Raising a 2-RDM bound without knowing the answer: 6 electrons in 7 orbitals of the singlet [Al][GeH3]

The singlet AlGeH₃ (SMILES [Al][GeH3]). Its heavy atoms lie in the xy plane. Bond lengths in Å: Al–Ge 2.51; Ge–H5 1.83. We keep 6 electrons in 7 localized RHF/def2-SVP orbitals, and freeze the other 42. Filled in the mean field: 1 = σ(Al–Ge–H5), 2 = sp(Ge), 3 = s(Al). Empty: 4 = p(Al), 5 = pz(Al), 6 = σ*(Ge–H5), 7 = sp(Al).

H = Σ h_pq E_pq + ½ Σ (pq|rs)(E_pq E_rs − δ_qr E_ps), where E_pq = a_p†a_q + b_p†b_q, and a and b annihilate up and down electrons. Our bounds are for this finite model, defined by these rounded integrals, with h_pq = h_qp, (pq|rs) = (qp|rs) = (rs|pq) and all others zero. Repulsion integrals under 12 were replaced by their mean field. All energies are in millihartree.
h11 = −1997, h22 = −1769, h33 = −1517, h44 = −1326, h55 = −1290, h66 = −1441, h77 = −1295, h12 = −117, h13 = −61, h14 = −18, h15 = 45, h16 = 45, h17 = 1, h23 = −28, h24 = 8, h26 = −151, h27 = 16, h34 = −52, h35 = −59, h37 = −158, h46 = −25, h47 = −42, h56 = −1, h57 = −60, h67 = −16
(11|11) = 516, (11|22) = 265, (11|33) = 221, (11|44) = 230, (11|55) = 254, (11|66) = 385, (11|77) = 300, (22|22) = 420, (22|33) = 184, (22|44) = 214, (22|55) = 193, (22|66) = 326, (22|77) = 223, (33|33) = 358, (33|44) = 308, (33|55) = 308, (33|66) = 181, (33|77) = 300, (44|44) = 304, (44|55) = 271, (44|66) = 200, (44|77) = 279, (55|55) = 306, (55|66) = 206, (55|77) = 283, (66|66) = 375, (66|77) = 241, (77|77) = 327
(12|12) = 13, (15|15) = 23, (16|16) = 90, (17|17) = 34, (24|24) = 24, (26|26) = 50, (34|34) = 65, (35|35) = 62, (37|37) = 45, (45|45) = 16, (47|47) = 20, (57|57) = 24, (67|67) = 14
(11|12) = 22, (11|14) = 18, (11|15) = −55, (11|16) = −90, (11|17) = −52, (11|26) = 59, (11|35) = 29, (11|37) = 51, (11|46) = −14, (11|56) = 32, (11|57) = 42, (11|67) = 39, (22|15) = −12, (22|16) = 49, (22|24) = −54, (22|27) = −16, (22|34) = 26, (22|37) = 34, (22|47) = 21, (33|15) = 22, (33|16) = −16, (33|17) = 26, (33|24) = 29, (33|26) = 17, (33|37) = −12, (44|15) = 14, (44|17) = 20, (44|24) = 22, (44|26) = 16, (44|37) = 15, (55|15) = 14, (55|16) = −25, (55|17) = 13, (55|24) = 21, (55|26) = 19, (55|37) = 13, (66|12) = 14, (66|14) = 13, (66|15) = −41, (66|16) = −17, (66|17) = −41, (66|24) = −30, (66|26) = 23, (66|35) = 12, (66|37) = 38, (66|56) = 13, (66|57) = 21, (66|67) = 18, (77|16) = −27, (77|17) = 16, (77|24) = 18, (77|26) = 26, (77|37) = 27
(12|26) = 21, (13|35) = 12, (15|16) = 18, (15|17) = 24, (16|17) = 20, (16|24) = −15, (16|35) = −12, (16|47) = 13, (16|56) = −23, (16|57) = −20, (16|67) = −29, (17|67) = −13, (23|34) = 13, (34|47) = 15, (35|57) = 13

We want a good lower bound on the energy E of the lowest singlet, and will compare with a trial state only at the end. The variational 2-RDM (two-electron reduced density matrix) lower bound, or bootstrap, is a semidefinite program. Its unknowns are the one- and two-body moments (expectation values), and it minimizes ⟨H⟩ under conditions that the true state meets. The moments that it finds, the minimizer, need not be those of any state. They can be taken real, and averaged over spin rotations. We start with the sum rules ⟨N⟩ = 6, ⟨E_pq N⟩ = 6⟨E_pq⟩ and ⟨S²⟩ = 0, and with ⟨O†O⟩ ≥ 0 for every O that removes two electrons (the P condition), adds two (Q) or moves one (G). At each step we try further conditions, going on to larger ones, up to a limit, if none gains much. We shortlist them by their results, and from that list keep the cheapest that gains at least three quarters as much as the best.

For orbital 1, say, α1 = a1†a1, β1 = b1†b1, α1′ = 1 − α1, n1 = E11, m1 = 2 − n1, S1 is its spin, and z1, s1 and d1 project on zero, single and double occupation. Numbers are computed in floating point unless they are called proved. Proved bounds are rounded outwards. Unproved energies and gains can be off by 1 in their last digit, as we round them so that they add up. Working uses the printed numbers, an expectation value given without working uses the unrounded moments, and a 0 may be a small number rounded.

Step 1. P, Q and G give −6661.731. We show a few of the moments, rounded, in units of 10⁻⁴.
moment | meaning | minimizer
m3 | holes in s(Al) | 862
n4 | electrons in p(Al) | 563
m1 | holes in σ(Al–Ge–H5) | 412
m3n4 | holes in s(Al) times electrons in p(Al) | 1026
m3n5 | holes in s(Al) times electrons in pz(Al) | 733
m1n6 | holes in σ(Al–Ge–H5) times electrons in σ*(Ge–H5) | 634
S5·S7 | spin correlation of pz(Al) and sp(Al) | −16
S2·S4 | spin correlation of sp(Ge) and p(Al) | −15
S4·S6 | spin correlation of p(Al) and σ*(Ge–H5) | −14
E43² | a pair from s(Al) to p(Al) | −2936
E53² | a pair from s(Al) to pz(Al) | −2344
E61² | a pair from σ(Al–Ge–H5) to σ*(Ge–H5) | −1973

Erdahl's T1 condition is ⟨O†O + OO†⟩ ≥ 0 for any sum O of products of three annihilators. The three-body terms cancel. T2 is like T1, but for products of a creator followed by two annihilators. The negative eigenvalues of the whole T1 matrix, over spin orbitals, add up to −2604 in those units, with most weight on products of the orbitals 246 (13%), 126 (9%), 135 (6%) and 156 (5%). Those of T2 add up to −13497, led by 3†24 (3%), 1†24 (2%), 6†16 (2%) and 3†26 (2%).

To find the numbered tests, we scan thousands of simple inequalities at the minimizer, and pick a few that it breaks, favouring short ones with a large estimated gain.

(1) An odd number of electrons in sp(Ge), p(Al) and σ*(Ge–H5) leaves a net spin. With Y = m2 − n4 − n6 + 1 and T = S2 + S4 + S6, Y + 2Tz is odd, so its square is at least 1, and averaging over rotations gives 3Y² + 4T² ≥ 3.
⟨Y²⟩ = ⟨1 + 3 m2 − n4 − n6 + 2 z2 + 2 d4 + 2 d6 − 2 m2n4 − 2 m2n6 + 2 n4n6⟩ = 10000 + 3(249) − 563 − 399 + 2(107) + 2(265) + 2(179) − 2(364) − 2(410) + 2(167) = 9673
⟨T²⟩ = ⟨¾ s2 + ¾ s4 + ¾ s6 + 2 S2·S4 + 2 S2·S6 + 2 S4·S6⟩ = ¾(34) + ¾(34) + ¾(42) + 2(−15) + 2(7) + 2(−14) = 38.5
⟨3Y² + 4T² − 3⟩ = 3(9673) + 4(38.5) − 30000 = −827, which is impossible.

T2′ extends T2 by letting each of its two squares add its own single annihilators, on any of the same orbitals, to O. Three sets in braces give the orbitals for each of O's three factors. Doublet or quartet limits O to that spin. We can ask that a few orbitals have a positive reduced density matrix, with only the electron numbers and spins that the other orbitals can complete. Its higher moments are new unknowns, shared with any other condition on those orbitals.
A condition's cost is its number of Lagrange multipliers: one for an equation or inequality, and r(r + 1)/2 for each spin block with r rows, which makes 3724 for P, Q and G. Its least eigenvalue is that of its matrix at the current minimizer, in the moments' units, with a row for each distinct product of operators. Its gain is the rise in the bound when we add it and solve again. A density matrix has a row for each allowed state. Higher moments are chosen to make the least eigenvalue as large as possible, even where kept conditions share them.
To search for good orbitals for a type of condition, we estimate the gains of many choices, solve with up to three of the most promising, and list the best. Other candidates may just take the orbitals of a numbered test. In all we solve with 15 conditions, and list 6.
condition | cost | least eigenvalue | gain
density matrix of {2,4,6} | 105 | −2.8 | 0.609
T1 on {2,6}{1,2,4}{1,2,6} | 146 | −57 | 1.214
doublet T1 on {1,6}{1,2,5}{2,5,6,7} | 435 | −50 | 1.543
quartet T2 on {1,3,4}†{1,3,4,6}{2,3,4,6} | 465 | −47 | 0.706
T2′ on {1,6}†{1,2}{2,4,6} | 520 | −28 | 0.305
T2 on {3,4}†{3,4}{1,2,4,6} | 570 | −42 | 0.282
We keep T1 on {2,6}{1,2,4}{1,2,6}, and the bound rises to −6660.517.

Step 2. From here on we mostly pick moments that have changed a lot, or that a test below depends on.
moment | meaning | last minimizer | minimizer
m1 | holes in σ(Al–Ge–H5) | 412 | 395
m1n4 | holes in σ(Al–Ge–H5) times electrons in p(Al) | 140 | 268
n4n6 | electrons in p(Al) times electrons in σ*(Ge–H5) | 167 | 255
n5n6 | electrons in pz(Al) times electrons in σ*(Ge–H5) | 171 | 109
E65 | an electron from pz(Al) to σ*(Ge–H5) | 3 | −6

The negative eigenvalues of T1 add up to −1995, led by 126 (6%), 156 (6%), 256 (5%) and 334 (4%). Those of T2 add up to −11336, led by 3†24 (2%), 3†14 (2%), 4†35 (2%) and 2†16 (2%).

(2) This tests the amplitude for moving an electron from pz(Al) to sp(Al) with the T1 operators u = a1b5a6, v = a1a6b7 and w = a1b1a6, writing (u,v) for ⟨u†v + vu†⟩.
(u,u) = ⟨α1β5α6 + α1′β5′α6′⟩ = ⟨½ m1 − ¼ m1n5 − ¼ m1n6 + ¼ n5n6 − ⅓ S1·S5 + ⅓ S1·S6 − ⅓ S5·S6⟩ = ½(395) − ¼(246) − ¼(587) + ¼(109) − ⅓(1) + ⅓(−18) − ⅓(−10) = 13.5
(v,v) = ⟨α1α6β7 + α1′α6′β7′⟩ = ⟨½ m1 − ¼ m1n6 − ¼ m1n7 + ¼ n6n7 + ⅓ S1·S6 − ⅓ S1·S7 − ⅓ S6·S7⟩ = ½(395) − ¼(587) − ¼(230) + ¼(173) + ⅓(−18) − ⅓(−8) − ⅓(8) = 30.5
(w,w) = ⟨α1β1α6 + α1′β1′α6′⟩ = ⟨½ n6 + z1 − ½ m1n6⟩ = ½(392) + 170 − ½(587) = 72.5
(u,v) = ⟨b7†b5α1′ − b7†b5α6⟩ = ⟨⅓ E75m1 − ⅓ E75n6 − ⅙ E71E15 − ⅙ E65E76⟩ = ⅓(184) − ⅓(86) − ⅙(91) − ⅙(−42) = 24.5
(u,w) = ⟨−b5†b1α1′ + b5†b1α6⟩ = ⟨−½ E51m1 + ⅓ E51n6 + ⅙ E61E56⟩ = −½(−18) + ⅓(29) + ⅙(0) ≈ 18.7
(v,w) = ⟨b7†b1α1′ − b7†b1α6⟩ = ⟨½ E71m1 − ⅓ E71n6 − ⅙ E61E76⟩ = ½(−15) − ⅓(54) − ⅙(−16) ≈ −22.8
For O = 2u − 2v − w, (O,O) = 4(13.5) + 4(30.5) + 72.5 − 8(24.5) − 4(18.7) + 4(−22.8) = −113.5, which is impossible.

Braces limit O to some orbitals.
We solve with 17 conditions, and list 8.
condition | cost | least eigenvalue | gain
T1 on {1}{6}{1,5,7} | 18 | −17 | 0.082
quartet T2 on {3,4}†{1,3,4,7}{2,3,4,7} | 210 | −40 | 0.315
T1 on {1,5,6,7} | 220 | −34 | 0.452
doublet T1 on {1,3,6}{1,3,6}{5,6,7} | 300 | −36 | 0.580
density matrices of all pairs | 315 | −2.6 | 0.008
density matrix of {1,5,6,7} | 902 | −1.3 | 1.407
T2′ on {3,5,7}†{1,6}{1,5,7} | 1066 | −39 | 0.506
T1 on {1,2}{1,5,6,7}{2,3,5,6} | 1126 | −40 | 0.935
We keep the density matrix of {1,5,6,7}, and the bound rises to −6659.110.

Step 3.
moment | meaning | last minimizer | minimizer
m2 | holes in sp(Ge) | 207 | 199
m3n6 | holes in s(Al) times electrons in σ*(Ge–H5) | 350 | 229
n6n7 | electrons in σ*(Ge–H5) times electrons in sp(Al) | 173 | 69
E21 | an electron from σ(Al–Ge–H5) to sp(Ge) | 82 | 105
E64² | a pair from p(Al) to σ*(Ge–H5) | 77 | 86

The negative eigenvalues of T1 add up to −1454, led by 126 (7%), 134 (6%), 234 (6%) and 246 (5%). Those of T2 add up to −7814, led by 3†24 (3%), 4†35 (2%), 3†34 (2%) and 4†34 (2%).

(3) This tests the amplitude for moving a pair from s(Al) to p(Al) with the T1 operators u = a2a4b4, v = a2a6b6, w = a2a3b3 and x = a1b1a2.
(u,u) = ⟨α2α4β4 + α2′α4′β4′⟩ = ⟨½ m2 + d4 − ½ m2n4⟩ = 233
(v,v) = ⟨α2α6β6 + α2′α6′β6′⟩ = ⟨½ m2 + d6 − ½ m2n6⟩ = 105
(w,w) = ⟨α2α3β3 + α2′α3′β3′⟩ = ⟨1 − ½ m2 − m3 + z3 + ½ m2m3⟩ = 9572
(x,x) = ⟨α1β1α2 + α1′β1′α2′⟩ = ⟨1 − m1 − ½ m2 + z1 + ½ m1m2⟩ = 9740
(u,v) = ⟨a6†b6†b4a4⟩ = ⟨½ E64²⟩ = 43
(u,w) = ⟨a4†b4†b3a3⟩ = ⟨½ E43²⟩ = −1470
(u,x) = ⟨a4†b4†b1a1⟩ = ⟨½ E41²⟩ = 18
(v,w) = ⟨a6†b6†b3a3⟩ = ⟨½ E63²⟩ = −61
(v,x) = ⟨a6†b6†b1a1⟩ = ⟨½ E61²⟩ = −958
(w,x) = ⟨a3†b3†b1a1⟩ = ⟨½ E31²⟩ = 59
For O = 20u − 19v + 3w − 2x, (O,O) = 400(233) + 361(105) + 9(9572) + 4(9740) − 760(43) + 120(−1470) − 80(18) − 114(−61) + 76(−958) − 12(59) = −20869, which is impossible.

We solve with 17 conditions, and list 8.
condition | cost | least eigenvalue | gain
T1 on {2}{1,3,4,6}{1,3,4,6} | 157 | −40 | 0.254
density matrices of all pairs | 315 | −1.1 | 0.004
T2 on {3,4}†{2,6}{3,4,7} | 378 | −26 | 0.149
T1 on {1,2,5,6,7} | 875 | −26 | 0.487
density matrix of {1,2,4,6} | 902 | −1.0 | 1.357
T1 on {1,2}{1,5,6,7}{2,3,5,6} | 1126 | −22 | 0.373
T1 on {2,6}{1,2,5,7}{1,3,5,6,7} | 1264 | −28 | 0.603
doublet T1 on {1,2,3}{2,4,6}{1,3,4,6,7} | 1431 | −51 | 0.775
We keep the density matrix of {1,2,4,6}, and the bound rises to −6657.753.

Step 4.
moment | meaning | last minimizer | minimizer
m2m3 | holes in sp(Ge) times holes in s(Al) | 221 | 122
m2n4 | holes in sp(Ge) times electrons in p(Al) | 253 | 144
n4n6 | electrons in p(Al) times electrons in σ*(Ge–H5) | 219 | 81
E32 | an electron from sp(Ge) to s(Al) | 22 | 47
E51 | an electron from σ(Al–Ge–H5) to pz(Al) | 152 | 126

The negative eigenvalues of T1 add up to −893, led by 234 (8%), 246 (7%), 126 (7%) and 335 (7%). Those of T2 add up to −5167, led by 4†35 (3%), 3†16 (2%), 4†15 (2%) and 3†34 (2%).

We solve with 14 conditions, and list 6.
condition | cost | least eigenvalue | gain
density matrices of all pairs | 315 | −2.4 | 0.024
quartet T2 on {3,5,7}†{1,5,6,7}{3,5,6,7} | 465 | −26 | 0.301
T1 on {5}{3,4,7}{1,2,3,4,5,6,7} | 543 | −23 | 0.105
T1 on {2,3,4,5,7} | 875 | −33 | 0.317
density matrix of {1,3,5,7} | 902 | −0.74 | 0.786
doublet T1 on {1,6}{1,2,3,4}{2,3,5,6,7} | 1770 | −25 | 0.349
We keep the density matrix of {1,3,5,7}, and the bound rises to −6656.967.

Step 5.
moment | meaning | last minimizer | minimizer
n4 | electrons in p(Al) | 537 | 517
m1m3 | holes in σ(Al–Ge–H5) times holes in s(Al) | 289 | 124
m1n4 | holes in σ(Al–Ge–H5) times electrons in p(Al) | 212 | 128
E32 | an electron from sp(Ge) to s(Al) | 47 | 72
E76 | an electron from σ*(Ge–H5) to sp(Al) | 44 | 34

The negative eigenvalues of T1 add up to −842, led by 134 (9%), 234 (8%), 334 (7%) and 246 (7%). Those of T2 add up to −3988, led by 3†26 (3%), 6†34 (2%), 7†34 (2%) and 3†16 (2%).

(4) This tests the amplitude for moving an electron from σ(Al–Ge–H5) to s(Al) with the T1 operators u = a2a3a4, v = a1a3a4 and w = a1a2a4.
(u,u) = ⟨α2α3α4 + α2′α3′α4′⟩ = ⟨½ n4 + ¼ m2m3 − ¼ m2n4 − ¼ m3n4 + ⅓ S2·S3 + ⅓ S2·S4 + ⅓ S3·S4⟩ = 7
(v,v) = ⟨α1α3α4 + α1′α3′α4′⟩ = ⟨½ n4 + ¼ m1m3 − ¼ m1n4 − ¼ m3n4 + ⅓ S1·S3 + ⅓ S1·S4 + ⅓ S3·S4⟩ = 16
(w,w) = ⟨α1α2α4 + α1′α2′α4′⟩ = ⟨½ n4 + ¼ m1m2 − ¼ m1n4 − ¼ m2n4 + ⅓ S1·S2 + ⅓ S1·S4 + ⅓ S2·S4⟩ = 198
(u,v) = ⟨−a2†a1α3′ + a2†a1α4⟩ = ⟨−⅙ E21m3 + ⅙ E21n4 − ⅙ E23E31 − ⅙ E41E24⟩ = 11
(u,w) = ⟨a3†a1α2′ − a3†a1α4⟩ = ⟨⅙ E31m2 − ⅙ E31n4 + ⅙ E32E21 + ⅙ E41E34⟩ = −40
(v,w) = ⟨−a3†a2α1′ + a3†a2α4⟩ = ⟨−⅙ E32m1 + ⅙ E32n4 − ⅙ E31E12 − ⅙ E42E34⟩ = 15
For O = 4u − 2v + w, (O,O) = 16(7) + 4(16) + 198 − 16(11) + 8(−40) − 4(15) = −182, which is impossible.

We solve with 11 conditions, and list 7.
condition | cost | least eigenvalue | gain
(4) alone | 1 | – | 0.026
T1 on {4}{1,2}{2,3} | 34 | −8.9 | 0.026
density matrices of all pairs | 315 | −0.59 | 0.001
doublet T1 on {2,4}{1,2,3}{3,4,5,7} | 703 | −22 | 0.083
density matrix of {1,2,3,4} | 902 | −0.67 | 0.842
doublet T1 on {1,6}{1,2,3,4}{2,3,5,6,7} | 1770 | −22 | 0.308
T2 on {1,3,4,5,7}†{2,4}{3,4,7} | 1865 | −16 | 0.108
We keep the density matrix of {1,2,3,4}, and the bound rises to −6656.125.

We stop here, as the program now has too many unknowns.

How much is still missing? The bound has risen by 5.606, while the sum of T2's negative eigenvalues, in units of 10⁻³, has gone from −1350 to −200. But that sum can't see what T2 itself misses, so a small one doesn't mean a small gap. To know, we need an upper bound.
A configuration lists the number of electrons in each orbital. The upper bound comes from a trial state, here the lowest singlet eigenvector, at −6654.438. Its main configurations, with their weights rounded down, are 2220000 94.3%, 2202000 1.9%, 2200200 1.1%, 0220020 0.82%, 2020020 0.30%, 2200002 0.23%. So the gap was 7.293 and is now 1.687, with 77% of it closed.

These five additions cost 3754. Leaving out each addition in turn would lose 0.000, 1.167, 1.426, 0.644 and 0.842. So T1 on {2,6}{1,2,4}{1,2,6} could now be dropped. For comparison, P, Q and G would leave 1.916 with all of T1 at a cost of 6958, or 0.150 with all of T2′ at a cost of 74781.

For the conditions that we kept, the Lagrange multipliers write H as a constant plus terms with nonnegative expectation values (a sum-of-squares certificate, too long to print). Rounding them and the trial state, checking in exact arithmetic and rounding the result outwards proves −6656.126 ≤ E ≤ −6654.437.
Evaluating the certificate in the trial state shows where the remaining gap is, rounded so as to add up: 0.133 in P, 0.100 in Q, 0.711 in G, 0.169 in the density matrix of {1,5,6,7}, 0.230 in the density matrix of {1,2,4,6}, 0.148 in the density matrix of {1,3,5,7} and 0.196 in the density matrix of {1,2,3,4}. The other condition has under 0.001.